Frustrating spins 1 on a polyhedron of 6 triangles and 4 quadrilaterals

All 9 sites have spin s = 1. H = Σ J Sᵢ·Sⱼ over 17 bonds:
J = 4 on 3–6, 5–6, 6–7, 6–8
J = 1 on 1–5, 1–8, 2–3, 2–7, 4–6, 6–9
J = x on 1–2, 3–4, 3–5, 4–5, 7–8, 7–9, 8–9
As x rises from 0, bound the first point x* at which the ground state's total spin changes.

Bounds are rounded outwards (lower ones down, upper ones up), and the intercepts and slopes of the states' lines are rounded up. Percentages come from the printed bounds.

Write H = A + xB. For x ≤ 0, Lieb–Mattis applies to the sublattices {1,2,6} and {3,4,5,7,8,9}, of spins 3×1 = 3 and 6×1 = 6, so S = 3. Let E be the lowest energy with S = 3, and F that of the other 9 sectors. Certified diagonalization (0.7 s) gives, at x = 0:
S | multiplets | energy ≥ | slope ⟨B⟩ ≤
0 | 232 | −24.375 | 0.309
1 | 603 | −25.375 | 2.781
2 | 750 | −26.066 | 4.520
3 | 672 | −26.818 | 6.347
4 | 468 | −25.352 | 6.299
5 | 258 | −23.408 | 6.317
6 | 111 | −20.887 | 6.622
The 3 sectors left out have energy ≥ −17.902.

Split B into solvable pieces, with S(…) summing spins:
  0.5 S(3,4,5)² ≥ 0; likewise S(7,8,9)²
  S₁·S₂ ≥ −1×(1 + 1) = −2
Subtract the squares' s(s+1) terms, 3×2 = 6. So B ≥ −2 − 6 = −8. By Weyl, F ≥ −26.066 − 8x while E's state at x = 0 gives E ≤ −26.817 + 6.347x, so x* ≥ 0.751/14.347 ≥ 0.0523.

E and F are concave, so they lie above their chords and below their states' lines ⟨A⟩ + x⟨B⟩. The spin holds while one of E's lines is under F's chords, and has changed once one of F's lines is under E's chords. A coarse scan first finds the spin changed at x = 0.5, so start there.
x = 0.5: E ≥ −23.937 with line −26.248 + 4.625x, and F ≥ −24.495 (S = 1) with line −23.811 − 1.366x.
  −26.817 + 6.347x minus F's chord is −0.751 at 0 and 0.8515 at 0.5, so x* ≥ 0.5×0.751/1.6025 ≥ 0.23.
  −23.811 − 1.366x minus E's chord is 3.007 at 0 and −0.557 at 0.5, so x* ≤ 0.5×3.007/3.564 ≤ 0.43.
x = 0.3: E ≥ −24.989 with line −26.709 + 5.737x, and F ≥ −24.788 (S = 2) with line −25.976 + 3.967x.
  [0, 0.3] is safe: at worst, at 0.3, −24.987 < −24.788.
  −26.709 + 5.737x minus F's chord is −0.1999 at 0.3 and 0.6545 at 0.5, so x* ≥ 0.3 + 0.2×0.1999/0.8544 ≥ 0.346.
  −23.811 − 1.366x minus E's chord is 0.7682 at 0.3 and −0.557 at 0.5, so x* ≤ 0.3 + 0.2×0.7682/1.3252 ≤ 0.416.
x = 0.4: E ≥ −24.436 with line −26.556 + 5.302x, and F ≥ −24.42 (S = 2) with line −25.084 + 1.664x.
  [0.3, 0.4] is safe: at worst, at 0.4, −24.435 < −24.420.
  −26.556 + 5.302x minus F's chord is −0.0152 at 0.4 and 0.59 at 0.5, so x* ≥ 0.4 + 0.1×0.0152/0.6052 ≥ 0.4025.
  −25.084 + 1.664x minus E's chord is 0.0176 at 0.4 and −0.315 at 0.5, so x* ≤ 0.4 + 0.1×0.0176/0.3326 ≤ 0.4053.
x = 0.407: E ≥ −24.3983 with line −26.5405 + 5.2636x, and F ≥ −24.4076 (S = 2) with line −25.0684 + 1.6239x.
  −26.5405 + 5.2636x minus F's chord is −0.01506 at 0.4 and 0.0093852 at 0.407, so x* ≥ 0.4 + 0.007×0.01506/0.0244452 ≥ 0.4043.
  −25.0684 + 1.6239x minus E's chord is 0.01716 at 0.4 and −0.0091727 at 0.407, so x* ≤ 0.4 + 0.007×0.01716/0.0263327 ≤ 0.4046.

So 0.4043 ≤ x* ≤ 0.4046. The width is 0.074% of the lower end, and Weyl's bound reached 13% of that end. To first order in x, S = 0 would cross at (−24.375 + 26.818)/(6.347 − 0.309) ≈ 0.405. Classical spins start to cant near 0.444. Further diagonalization finds a ground state with S = 2 at x = 0.406; S = 1 at x = 0.5; S = 0 at x = 1, 1.5, 2, 3 and 5; S = 1 at x = 10.